A ladder of bounds on the lowest ¹Σ⁺ and ³Σ⁺ levels of two electrons on charges 5/4 and 1/2 at R = 4 bohr

Two electrons move in the continuum around fixed point charges: X(1) and X(2) are a distance R apart, where R = 4. In atomic units Ĥ = h₁ + h₂ + 1/r₁₂, with h = −∇²/2 − (5/4)/r_X(1) − (1/2)/r_X(2). Energies omit the Coulomb energy among the centres, (5/8)/4 ≈ 0.156. The point group is C∞v, of whose rotations about the z axis only multiples of 45° are used to sort the states. In each of the sectors ¹Σ⁺ (totally symmetric) and ³Σ⁺, the levels are E₀ ≤ E₁ ≤ …, with each multiplet counted once. Enclose E₀.

Bounds are rounded outwards (lower ones and ρ down, upper ones up). Percentage gaps come from the printed numbers.

The simplest bound unites the centres. With the hydrogen-like g_A = −∇²/2 − 1.75/r_A, h = (5/7)g_X(1) + (2/7)g_X(2), so dropping the repulsion and filling each g's shells gives at least −3.0625 for singlets (1s²) and −1.9140625 for triplets (1s 2s). The states of h below −0.075 are counted by the eigenvalues above 1 of its Birman–Schwinger kernel. Expanding that in 1300 Sturmians, with a bound on the rest, shows that eigenvalue number 31 is at most 0.954, so there are only 30: 10×σ + 6×π + 3×δ + φ. Gaussian orbitals |i⟩ approximate those, and 6×σ + 3×π + δ more allow for correlation. Bounds on their residuals prove h ≥ Σ eᵢ|i⟩⟨i| − 0.075(1 − P), where P projects on all 44. These are the main ones used below, with their radius about the centre of charge, their mean inverse distance from each kind of centre (which shows where they sit) and their e:

orbital | √⟨r²⟩ | ⟨1/r_X(1)⟩ | ⟨1/r_X(2)⟩ | e
1σ | 1.76 | 1.25 | 0.26 | −0.9076
2σ | 3.38 | 0.33 | 0.58 | −0.4159
3σ | 5.12 | 0.33 | 0.16 | −0.2727
4σ | 5.3 | 0.26 | 0.30 | −0.2017
5σ | 7.7 | 0.17 | 0.21 | −0.1737
6σ | 10 | 0.16 | 0.10 | −0.1335

¹Σ⁺ has 16·17/2 (σ⊗σ) + 9·10/2 (π⊗π) + 4·5/2 (δ⊗δ) + 1·2/2 (φ⊗φ) = 192 configurations. ³Σ⁺ has 16·15/2 (σ⊗σ) + 9·8/2 (π⊗π) + 4·3/2 (δ⊗δ) = 162 configurations. Without repulsion a configuration has its bare energy, the sum of its e. A state with an electron outside P is only known to lie above −0.9076 − 0.075 = −0.9826, a ceiling on every bound from these orbitals. Bazley's projection restores part of the repulsion: by Cauchy–Schwarz, 1/r₁₂ is at least the operator that is (Q r₁₂ Q)⁻¹ on a set Q of configurations and 0 elsewhere, so that replacement lowers every level.

Alone in Q, a configuration is lifted by 1/⟨r₁₂⟩, which is less than its true ⟨1/r₁₂⟩, while the others stay at their bare energies. The lowest few are:

sector | configuration | bare | ⟨r₁₂⟩ | bare + 1/⟨r₁₂⟩ | ⟨1/r₁₂⟩
¹Σ⁺ | (1σ)² | −0.9076 − 0.9076 = −1.8152 | 1.759 | −1.25 | 0.778
¹Σ⁺ | 1σ 2σ | −0.9076 − 0.4159 = −1.3235 | 3.970 | −1.07 | 0.328
¹Σ⁺ | 1σ 3σ | −0.9076 − 0.2727 = −1.1803 | 4.393 | −0.95 | 0.319
¹Σ⁺ | 1σ 4σ | −0.9076 − 0.2017 = −1.1093 | 5.350 | −0.92 | 0.258
¹Σ⁺ | 1σ 5σ | −0.9076 − 0.1737 = −1.0813 | 7.800 | −0.95 | 0.163
³Σ⁺ | 1σ 2σ | −0.9076 − 0.4159 = −1.3235 | 4.166 | −1.08 | 0.276
³Σ⁺ | 1σ 3σ | −0.9076 − 0.2727 = −1.1803 | 4.517 | −0.96 | 0.264
³Σ⁺ | 1σ 4σ | −0.9076 − 0.2017 = −1.1093 | 5.432 | −0.93 | 0.230
³Σ⁺ | 1σ 5σ | −0.9076 − 0.1737 = −1.0813 | 7.814 | −0.95 | 0.154
³Σ⁺ | 1σ 6σ | −0.9076 − 0.1335 = −1.0411 | 9.287 | −0.93 | 0.138

With Q made of all configurations of the lowest orbitals (21 s in all), each sector's first two levels are bounded as follows:

orbitals | size of Q in ¹Σ⁺ | E₀ ≥ | E₁ ≥ | size of Q in ³Σ⁺ | E₀ ≥ | E₁ ≥
1 | 1 | −1.3235 | −1.2467 | 0 | −1.3235 | −1.1803
2 | 3 | −1.2501 | −1.1803 | 1 | −1.1803 | −1.1093
4 | 4 | −1.2485 | −1.1803 | 1 | −1.1803 | −1.1093
5 | 7 | −1.2454 | −1.1093 | 3 | −1.1093 | −1.0830
7 | 16 | −1.2445 | −1.0571 | 10 | −1.0830 | −1.0411
13 | 22 | −1.2437 | −1.0568 | 13 | −1.0827 | −1.0411
18 | 47 | −1.2425 | −1.0565 | 34 | −1.0823 | −1.0043
30 | 83 | −1.2416 | −1.0561 | 63 | −1.0819 | ceiling
37 | 134 | −1.2350 | −1.0532 | 109 | −1.0797 | ceiling
44 | 192 | −1.2111 | −1.0466 | 162 | −1.0771 | ceiling

For a normalized ψ of K symmetrized correlated Gaussians, λ = ⟨Ĥ⟩ is an upper bound and r = (Ĥ − λ)ψ is the residual. If λ < ρ ≤ E₁, then (Ĥ − E₀)(Ĥ − ρ) ≥ 0, which gives Temple's E₀ ≥ λ − ‖r‖²/(ρ − λ). Even with half its kinetic energy, h is certified to stay above −1.77. So with T the electrons' kinetic energy and any s > 0, Ĥ + c ≥ (T + s)/2 for c = 3.54 + s/2. Dividing the product by Ĥ + c discounts the residual's short wavelengths, and gives the weighted bound E₀ ≥ λ − μ(ρ + c)/(ρ − λ) for a certified μ ≥ 2⟨r|(T + s)⁻¹|r⟩. Both norms are rounded up far enough to cover the rounding of λ.

¹Σ⁺ has ρ = −1.047, s = 1 and c = 4.04:

K | λ | ‖r‖² | μ | Temple's bound | weighted bound | seconds
4 | −1.173 | 0.615 | 0.0279 | −6.06 | −1.836 | 0.2
8 | −1.190 | 0.366 | 0.00934 | −3.75 | −1.386 | 0.4
16 | −1.1945 | 0.217 | 0.00208 | −2.67 | −1.2368 | 0.8
32 | −1.19537 | 0.0964 | 0.000258 | −1.846 | −1.20058 | 1.7
64 | −1.195478 | 0.0328 | 2.26×10⁻⁵ | −1.417 | −1.195934 | 4.5
128 | −1.1954863 | 0.0133 | 1.52×10⁻⁶ | −1.2851 | −1.1955170 | 13
256 | −1.19548684 | 0.00835 | 2.47×10⁻⁷ | −1.2518 | −1.19549182 | 43

In the last row ρ − λ = 0.14848684, so the weighted bound subtracts 2.47×10⁻⁷·2.993/0.14848684 ≤ 0.00000498.

³Σ⁺ has ρ = −0.983, s = 1 and c = 4.04:

K | λ | ‖r‖² | μ | Temple's bound | weighted bound | seconds
4 | −1.061 | 0.529 | 0.0215 | −7.85 | −1.904 | 0.2
8 | −1.0712 | 0.358 | 0.00830 | −5.14 | −1.3589 | 0.4
16 | −1.0750 | 0.223 | 0.00198 | −3.50 | −1.1408 | 0.9
32 | −1.07587 | 0.0758 | 0.000278 | −1.893 | −1.08503 | 2.0
64 | −1.075985 | 0.0297 | 2.54×10⁻⁵ | −1.396 | −1.076821 | 4.9
128 | −1.0759945 | 0.0145 | 2.06×10⁻⁶ | −1.232 | −1.0760623 | 13
256 | −1.0759951 | 0.00867 | 3.21×10⁻⁷ | −1.1693 | −1.0760057 | 44

In the last row ρ − λ = 0.0929951, so the weighted bound subtracts 3.21×10⁻⁷·3.057/0.0929951 ≤ 0.0000106.

Here are the lower bounds together. In brackets is each one's gap to the best upper bound, relative to the ionization energy (the ion's ground energy, from a separate trial function, less this level's upper bound: −0.907 + 1.195 = 0.288 for ¹Σ⁺, −0.907 + 1.075 = 0.168 for ³Σ⁺).

method | ¹Σ⁺ | ³Σ⁺
united centres | −3.063 (648%) | −1.915 (499%)
bare | −1.8152 (215%) | −1.3235 (147%)
Bazley, one configuration | −1.3235 (44%) | −1.1803 (62%)
Bazley, 44 orbitals | −1.2111 (5.4%) | −1.0771 (0.66%)
Temple | −1.2518 (20%) | −1.1693 (56%)
weighted | −1.19549182 (0.0017%) | −1.0760057 (0.0063%)
E₀ ∈ | [−1.19549182, −1.19548684] | [−1.0760057, −1.0759951]

³Σ⁺ − ¹Σ⁺ is in [0.11948114, 0.11949672], and the first row whose bound on ³Σ⁺ proves that order is "Bazley, one configuration". The lowest triplet is ³Σ⁺, as the same methods give at least −0.9826 in every other sector. The last trial functions have these means, which are not bounds (Σ runs over the electrons, and equivalent centres are averaged):

state | kinetic energy | r₁₂ | 1/r₁₂ | Σ1/r_X(1) | Σ1/r_X(2)
¹Σ⁺ | 0.928 | 2.93 | 0.457 | 1.833 | 0.576
³Σ⁺ | 0.956 | 5.13 | 0.221 | 1.485 | 0.794